Eight quantum particles joined as a tree with seven leaves: bounds from springs

Eight distinguishable particles of mass 1, except that number 8 has mass 2, move in the two-dimensional continuum at zero total momentum. They are bonded along 12, 23, 24, 25, 26, 27, 28, and H = Σpᵢ²/2mᵢ + Σ_bonds v(r), with ħ = 1. Bound the ground-state energy E for v = −1/r and v = r.

Bounds are rounded outwards (lower ones down, upper ones up), and the constants in their formulas in the safe direction. Percentages come from the printed numbers.

If the kinetic energy is at least Σap², with each p conjugate to its bond, then E is at least the sum of the lowest levels e(a) of ap² + v. The naive split divides each particle's 1/2m equally among its bonds. Any springs kr²/2 on the bonds give a split that wastes nothing: if their ground state has ⟨r²⟩ = D on a bond, then a = kD²/2 and p = Σₗ⟨rₗ·r⟩pₗ/⟨r²⟩ (optimized Hall–Post). In the tables D, a and e are rounded down in turn, and sums count each bond of a row. For k = 1 the normal modes' z = ω² solve (z − 1)⁵(2z² − 17z + 9) = 0, and are 0.567, 1, 1, 1, 1, 1, 7.93, so Σω = ΣD ≈ 8.57.
bonds | naive a | D | a
12, 23, 24, 25, 26, 27 | 1/2 + 1/14 = 4/7 | 1.25920 | 0.79279
28 | 1/14 + 1/4 = 9/28 | 1.01446 | 0.51456

For v = −1/r, scaling gives e(a) = −1/a. The best springs obey k ∝ 1/D^(3/2), solved by iteration (0.07 s) and rounded.
bond | naive e | e at k = 1 | tuned k | D | a | e
12 (×6) | −1.7500 | −1.2614 | 0.41 | 1.9471 | 0.7771 | −1.2869
28 | −3.1112 | −1.9435 | 1 | 1.0737 | 0.5764 | −1.7350
Summing over bonds gives E ≥ −13.6112 (naive), −9.5119 (k = 1) and −9.4564 (tuned k). Parabolas α + 0.65 kr²/2 that touch v lie above it, so envelope theory gives Σα + Σω ≤ −7.0910 + 5.8637 × √0.65, and E ≤ −2.3635. A Gaussian with variances sD has ⟨H⟩ ≤ 1.4660/s − 6.5986/√s, so E ≤ −7.4252 at s = 0.197. Write it as exp(−ρ²/4s). Any function of this hyperradius ρ sees at most −0.41886∇² − 23.338/ρ in 14 dimensions, the operator that reproduces those terms, so E ≤ −7.6943. On a tree, a product of two-body ground states has no cross terms, so E ≤ 6 e(1) + e(3/4) ≤ −7.3333.
Thus −9.4564 ≤ E ≤ −7.6943. Relative to the best upper bound, the three splits fall short by 77%, 24% and 23%, and the envelope misses by 69%. Tuning the springs closes 3% of the gap left at k = 1.

For v = r, scaling gives e(a) ≥ 1.73721 a^(1/3). The best springs obey k ∝ 1/√D, solved by iteration (0.08 s) and rounded.
bond | naive e | e at k = 1 | tuned k | D | a | e
12 (×6) | 1.441 | 1.60782 | 0.87 | 1.34829 | 0.79078 | 1.60646
28 | 1.190 | 1.39208 | 1 | 1.02369 | 0.52397 | 1.40051
Summing over bonds gives E ≥ 9.836 (naive), 11.03900 (k = 1) and 11.03927 (tuned k). Parabolas α + 0.986 kr²/2 that touch v lie above it, so envelope theory gives Σα + Σω ≤ 4.005 + 8.062 × √0.986, and E ≤ 12.011. A Gaussian with variances sD has ⟨H⟩ ≤ 2.0155/s + 9.9999 √s, so E ≤ 11.081 at s = 0.546. Functions of its hyperradius see at most −0.57586∇² + 2.7207 ρ in 14 dimensions, so E ≤ 11.072. On a tree, a product of two-body ground states has no cross terms, so E ≤ 6 e(1) + e(3/4) ≤ 12.002, as e(1) ≤ 1.73722.
Thus 11.03927 ≤ E ≤ 11.072. Relative to the best upper bound, the three splits fall short by 11%, 0.30% and 0.30%, and the envelope misses by 8.5%. Tuning the springs closes under 1% of the gap left at k = 1.